LiHe₃⁸⁺ as a triangle with a tail: a lower bound from the local energy of a combination of Slater functions

An electron moves around these fixed nuclei, with positions (x, y, z) in bohr:
  1: charge 3 at (0.11, 0, 0)
  2: charge 2 at (−0.76, 0.5, 0)
  3: charge 2 at (−0.76, −0.5, 0)
  4: charge 2 at (1.13, 0, 0)
E is the ground-state energy. In atomic units, without the constant repulsion between the nuclei, H = −∇²/2 + V, where V is the sum over the nuclei of −(charge)/(distance from the nucleus). Write Δ for ∇².
A variational calculation with many Gaussians gives E ≈ −10.59 (computed). The task is to prove a lower bound without a basis set.

Terms that are alike share a coefficient, and are written as sums:
  Σ is over all the nuclei
  Σ_B is over nuclei 2 and 3
  Σ_C is over nucleus 4
  Σ_K is over the pairs (1, 2) and (1, 3), 1.0 apart
  Σ_L is over the pair (1, 4), 1.0 apart
  Σ_M is over the pair (2, 3), 1.0 apart
Inside a sum, a is the electron's distance from the first nucleus and b from the second. So |∇a| = 1 and Δa = 2/a, and c = ∇a·∇b is the cosine of the angle between the directions to the two nuclei. Also r² = x² + y² + z².

For a positive function P, which may have cusps but no kink across a surface, the local energy of φ = P is
  W = Hφ/φ = V − ΔP/(2P).
For any state ψ, integration by parts gives ⟨ψ|H − W|ψ⟩ = ∫|∇ψ − ψ∇φ/φ|²/2 ≥ 0, so E ≥ inf W (Barta's inequality). If P is a linear combination of fixed functions, W ≥ a given bound is one linear constraint on the coefficients for each point, so the best bound comes from linear programs, and needs no integrals. Only a few constraints are active. Adding a multiple of f to P changes W at the rate ((V − W)f − Δf/2)/P. The sum of these rates, weighted by the active constraints' Lagrange multipliers, is the rate at which the best bound starts to change, so it gives the coefficient's sign. The exception is an f that outgrows P far away, as a negative coefficient would then make P negative. Limits are for ε → 0⁺. Where W diverges, the constraint is that its leading coefficient is not negative, and the rates are those of that coefficient. The rates use the printed coefficients. Multipliers and optimized values are only computed. The multipliers add up to 1, apart from those where W diverges, and negligible ones are left out. “Proved” means that P > 0 and W ≥ the bound were verified for all configurations by interval arithmetic on boxes, with 1/r as a coordinate far away, and with each pole bounded through its coefficient. Proved bounds are rounded down, and the gaps and their percentages come from the bounds and E as printed.

Far away, W tends to −k²/2 if P falls off as exp(−kr), so the bound can only approach E if k ≤ √(−2E) ≈ 4.60. Start with equal orbitals on all the nuclei, P = Σ(exp(−4.3a)). At a nucleus, W has a pole with coefficient 4.3/P minus the charge. For one nucleus of each kind:
  nucleus 1: P ≈ 1.039, coefficient 1.139
  nucleus 2: P ≈ 1.027, coefficient 2.187
  nucleus 4: P ≈ 1.013, coefficient 2.245
No pole is negative, and E ≥ −15.4 is proved, which leaves a gap of 4.8 to the computed E. W is lowest at (−0.39, 0, 0), 0.50 from nucleus 1, which is constraint (1).

Each new term comes from a scan of simple ones, with exponents and constants sized from the variational calculation. Every candidate in turn is added, with all the coefficients roughly optimized, and is set aside if that fails or makes them very large. One of the rest is picked by how close its bound comes to the computed E, with a penalty for a long formula. The other candidates shown are sampled afterwards, favouring those that gain, but leaving out any that beat it or nearly tie. Pairs of the candidates shown are tried too, though some may be skipped. A pair is kept only if it looks clearly better than those tried that include the term picked and have no tiny coefficient. The search also tries dropping a term that it added earlier. These tries are reported only when they are adopted.

Round 1. About 120 candidates are tried for a term βf, including these:
  f = exp(−4.3√(0.5 + r²)), Δf = (18.49r²/(0.5 + r²) + 4.3r²/((0.5 + r²)√(0.5 + r²)) − 12.9/√(0.5 + r²)) exp(−4.3√(0.5 + r²)).
  f = Σ_C(a exp(−6a)), Δf = Σ_C((2/a − 24 + 36a) exp(−6a)).
  f = Σ_L(a exp(−4.3b)), Δf = Σ_L((2/a − 8.6a/b + 18.49a − 8.6c) exp(−4.3b)). It outgrows P far away, so β ≥ 0.
  f = Σ_K(exp(−2.15a − 4.3b)), Δf = Σ_K((−4.3/a − 8.6/b + 4.6225(5 + 4c)) exp(−2.15a − 4.3b)).
  f = Σ_K((b² − a²) exp(−6b)), Δf = Σ_K((12a²/b − 36b − 36a² + 24ac + 36b²) exp(−6b)).
  f = Σ_K(exp(−2.15a − 2.15b)/(a + b)), Δf = Σ_K((−4.3/(a(a + b)) − 4.3/(b(a + b)) + 9.245(1 + c)/(a + b) − 2/(a(a + b)²) − 2/(b(a + b)²) + 8.6(1 + c)/(a + b)² + 4(1 + c)/(a + b)³) exp(−2.15a − 2.15b)).
  f = Σ_C(a³ exp(−4.3a)), Δf = Σ_C((12a − 34.4a² + 18.49a³) exp(−4.3a)). It outgrows P far away, so β ≥ 0.
With all the coefficients optimized again:
  f | rate at (1) | best β | bound
  exp(−4.3√(0.5 + r²)) | 0.82 | 8.2 | −13.3
  Σ_C(a exp(−6a)) | −0.0058 | no gain (meaning under about 1% of what is left to gain)
  Σ_L(a exp(−4.3b)) | −0.00065 | no gain
  Σ_K(exp(−2.15a − 4.3b)) | 1.2 | 1.6 | −14.2
  Σ_K((b² − a²) exp(−6b)) | 1.9 | 0.53 | −14.5
  Σ_K(exp(−2.15a − 2.15b)/(a + b)) | 5.3 | 0.50 | −13.8
  Σ_C(a³ exp(−4.3a)) | 0.021 | 15 | −15.1
Keep exp(−4.3√(0.5 + r²)), so that P = Σ(exp(−4.3a)) + β exp(−4.3√(0.5 + r²)).
With β = 8, E ≥ −13.3 is proved, which leaves a gap of 2.7.

Round 2. About 120 candidates are tried for a term γf, including these:
  f = Σ_M(exp(−2.15a − 2.15b)), Δf = Σ_M((−4.3/a − 4.3/b + 9.245(1 + c)) exp(−2.15a − 2.15b)).
  f = x² exp(−6√(0.5 + r²)), Δf = (2 + 36r²x²/(0.5 + r²) + 6r²x²/((0.5 + r²)√(0.5 + r²)) − 42x²/√(0.5 + r²)) exp(−6√(0.5 + r²)).
  f = Σ_M((a − b)² exp(−2.15a − 2.15b)), Δf = Σ_M((4(a − b)/a − 4.3(a − b)²/a − 4(a − b)/b − 4.3(a − b)²/b + 4(1 − c) + 9.245(1 + c)(a − b)²) exp(−2.15a − 2.15b)).
  f = Σ_B(exp(−6a)), Δf = Σ_B((36 − 12/a) exp(−6a)).
  f = Σ_M((a − b) exp(−4.3a) + (b − a) exp(−4.3b)), Δf = Σ_M((2/a − 8.6(a − b)/a − 2/b + 8.6(c − 1) + 18.49(a − b)) exp(−4.3a) + (−2/a + 2/b − 8.6(b − a)/b + 8.6(c − 1) + 18.49(b − a)) exp(−4.3b)).
With all the coefficients optimized again:
  f | best γ | bound
  Σ_M(exp(−2.15a − 2.15b)) | 0.44 | −12.46
  x² exp(−6√(0.5 + r²)) | 39 | −12.30
  Σ_M((a − b)² exp(−2.15a − 2.15b)) | −3.6 | −12.42
  Σ_B(exp(−6a)) | −0.54 | −12.41
  Σ_M((a − b) exp(−4.3a) + (b − a) exp(−4.3b)) | 0.63 | −12.42
Keep x² exp(−6√(0.5 + r²)), so that P = Σ(exp(−4.3a)) + β exp(−4.3√(0.5 + r²)) + γx² exp(−6√(0.5 + r²)).
With γ = 40 and β = 5, E ≥ −12.32 is proved, which leaves a gap of 1.7.
At the optimum, the active constraints are:
  (1) (−0.098, 0.001, 0), 0.21 from nucleus 1: multiplier 0.56
  (2) (−0.8, 0, 0), 0.50 from nuclei 2 and 3: multiplier 0.44

Round 3. About 120 candidates are tried for a term δf, including these:
  f = Σ_K(exp(−0.86a − 3.44b)), Δf = Σ_K((−1.72/a − 6.88/b + 0.7396(17 + 8c)) exp(−0.86a − 3.44b)).
  f = Σ_L(ab exp(−2.15a − 2.15b)), Δf = Σ_L((2a/b + 2b/a − 4.3a(2 + c) − 4.3b(2 + c) + 2c + 9.245ab(1 + c)) exp(−2.15a − 2.15b)). It outgrows P far away, so δ ≥ 0.
  f = Σ_C(a² exp(−6a)), Δf = Σ_C((6 − 36a + 36a²) exp(−6a)).
  f = Σ_B(exp(−4.3a)/(1 + a)), Δf = Σ_B((−8.6/(a(1 + a)) + 18.49/(1 + a) − 2/(a(1 + a)²) + 8.6/(1 + a)² + 2/(1 + a)³) exp(−4.3a)).
  f = x² exp(−6√(0.2 + r²)), Δf = (2 + 36r²x²/(0.2 + r²) + 6r²x²/((0.2 + r²)√(0.2 + r²)) − 42x²/√(0.2 + r²)) exp(−6√(0.2 + r²)).
  f = Σ_C(a³ exp(−4.3a)). It outgrows P far away, so δ ≥ 0.
  f = Σ_K((b − a) exp(−4.3b)), Δf = Σ_K((−2/a + 2/b − 8.6(b − a)/b + 8.6(c − 1) + 18.49(b − a)) exp(−4.3b)).
With all the coefficients optimized again:
  f | rates at (1), (2) | weighted sum | best δ | bound
  Σ_K(exp(−0.86a − 3.44b)) | −0.57, 0.59 | −0.060 | no gain
  Σ_L(ab exp(−2.15a − 2.15b)) | −0.15, −0.010 | −0.088 | no gain
  Σ_C(a² exp(−6a)) | −0.019, −0.00096 | −0.011 | −2.3 | −12.27
  Σ_B(exp(−4.3a)/(1 + a)) | −0.64, −1.2 | −0.89 | −0.65 | −11.63
  x² exp(−6√(0.2 + r²)) | −0.059, 0.039 | −0.016 | −13 | −12.11
  Σ_C(a³ exp(−4.3a)) | −0.10, −0.010 | −0.060 | no gain
  Σ_K((b − a) exp(−4.3b)) | 0.28, 2.2 | 1.1 | 0.64 | −11.84
Keep Σ_B(exp(−4.3a)/(1 + a)), so that P = Σ(exp(−4.3a)) + β exp(−4.3√(0.5 + r²)) + γx² exp(−6√(0.5 + r²)) + δ Σ_B(exp(−4.3a)/(1 + a)).
With δ = −0.65, γ = 25 and β = 5, E ≥ −11.65 is proved, which leaves a gap of 1.1.
At the optimum, the active constraints are:
  (1) (−0.1, 0, 0), 0.21 from nucleus 1: multiplier 0.69
  (2) (0.64, 0, 0), 0.49 from nucleus 4: multiplier 0.31
  (3) (ε − 0.76, 0.5, 0), on nucleus 2: the coefficient of 1/ε in W, multiplier 0.062

Round 4. So far k = 4.3. Try other values in P = Σ(exp(−ka)) + β exp(−k√(0.5 + r²)) + γx² exp(−6√(0.5 + r²)) + δ Σ_B(exp(−ka)/(1 + a)), optimizing the coefficients for each:
  k = 3.3: −12.86
  k = 3.6: −12.26
  k = 4: −11.82
  k = 4.3: −11.63
  k = 4.6: −11.94
So k stays at 4.3.

Round 5. About 120 candidates are tried for a term ηf, including these:
  f = z² exp(−4.3√(0.2 + r²))/(0.2 + r²), Δf = (2/(0.2 + r²) − 30.1z²/((0.2 + r²)√(0.2 + r²)) − 14z²/(0.2 + r²)² + 18.49r²z²/(0.2 + r²)² + 21.5r²z²/((0.2 + r²)²√(0.2 + r²)) + 8r²z²/(0.2 + r²)³) exp(−4.3√(0.2 + r²)).
  f = Σ_B(a exp(−4.3a)), Δf = Σ_B((2/a − 17.2 + 18.49a) exp(−4.3a)). It outgrows P far away, so η ≥ 0.
  f = Σ_L(exp(−2.15a − 2.15b)/(a + b)), Δf = Σ_L((−4.3/(a(a + b)) − 4.3/(b(a + b)) + 9.245(1 + c)/(a + b) − 2/(a(a + b)²) − 2/(b(a + b)²) + 8.6(1 + c)/(a + b)² + 4(1 + c)/(a + b)³) exp(−2.15a − 2.15b)).
  f = Σ_L(exp(−4.3a − 2.15b)), Δf = Σ_L((−8.6/a − 4.3/b + 4.6225(5 + 4c)) exp(−4.3a − 2.15b)).
  f = Σ_L(exp(−3.44a − 0.86b)), Δf = Σ_L((−6.88/a − 1.72/b + 0.7396(17 + 8c)) exp(−3.44a − 0.86b)).
  f = Σ_L(exp(−4.3b)/(0.5 + a)), Δf = Σ_L((−8.6/(b(0.5 + a)) + 18.49/(0.5 + a) − 2/(a(0.5 + a)²) + 8.6c/(0.5 + a)² + 2/(0.5 + a)³) exp(−4.3b)).
  f = Σ_K(exp(−3.44a − 0.86b)), Δf = Σ_K((−6.88/a − 1.72/b + 0.7396(17 + 8c)) exp(−3.44a − 0.86b)).
With all the coefficients optimized again:
  f | rates at (1), (2), (3) | weighted sum | best η | bound
  z² exp(−4.3√(0.2 + r²))/(0.2 + r²) | −0.97, −0.17, 0 | −0.72 | −0.20 | −11.53
  Σ_B(a exp(−4.3a)) | −0.65, −0.069, −2.4 | −0.62 | no gain
  Σ_L(exp(−2.15a − 2.15b)/(a + b)) | −0.48, 3.7, −0.0028 | 0.82 | 0.020 | −11.62
  Σ_L(exp(−4.3a − 2.15b)) | −0.32, 0.98, −0.00096 | 0.083 | no gain
  Σ_L(exp(−3.44a − 0.86b)) | −0.31, 1.3, −0.028 | 0.19 | no gain
  Σ_L(exp(−4.3b)/(0.5 + a)) | −0.17, 1.3, −0.00071 | 0.29 | 0.059 | −11.62
  Σ_K(exp(−3.44a − 0.86b)) | 3.1, −0.74, −0.15 | 1.9 | 0.27 | −11.37
Keep Σ_K(exp(−3.44a − 0.86b)), so that P = Σ(exp(−4.3a)) + β exp(−4.3√(0.5 + r²)) + γx² exp(−6√(0.5 + r²)) + δ Σ_B(exp(−4.3a)/(1 + a)) + η Σ_K(exp(−3.44a − 0.86b)).
With η = 0.3, δ = −0.63, γ = 44 and β = 6.5, E ≥ −11.4 is proved, which leaves a gap of 0.81.

So far, P = Σ(exp(−4.3a)) + 6.5 exp(−4.3√(0.5 + r²)) + 44x² exp(−6√(0.5 + r²)) − 0.63 Σ_B(exp(−4.3a)/(1 + a)) + 0.3 Σ_K(exp(−3.44a − 0.86b))
gives E ≥ −11.4. The gap is 7.6% of the binding energy, −E.

The search went further. Those steps are left out, as each gained little or was not proved, but they did lead to a better bound. The best one proved is E ≥ −11.3, which leaves a gap of 0.71, and comes from
  P = Σ(exp(−4.3a)) + 6.3 exp(−4.3√(0.5 + r²)) + 40x² exp(−6√(0.5 + r²)) − 0.72 Σ_B(exp(−4.3a)/(1 + a)) + 0.24 Σ_K(exp(−3.44a − 0.86b)) − 0.3 Σ_B(a exp(−6a)).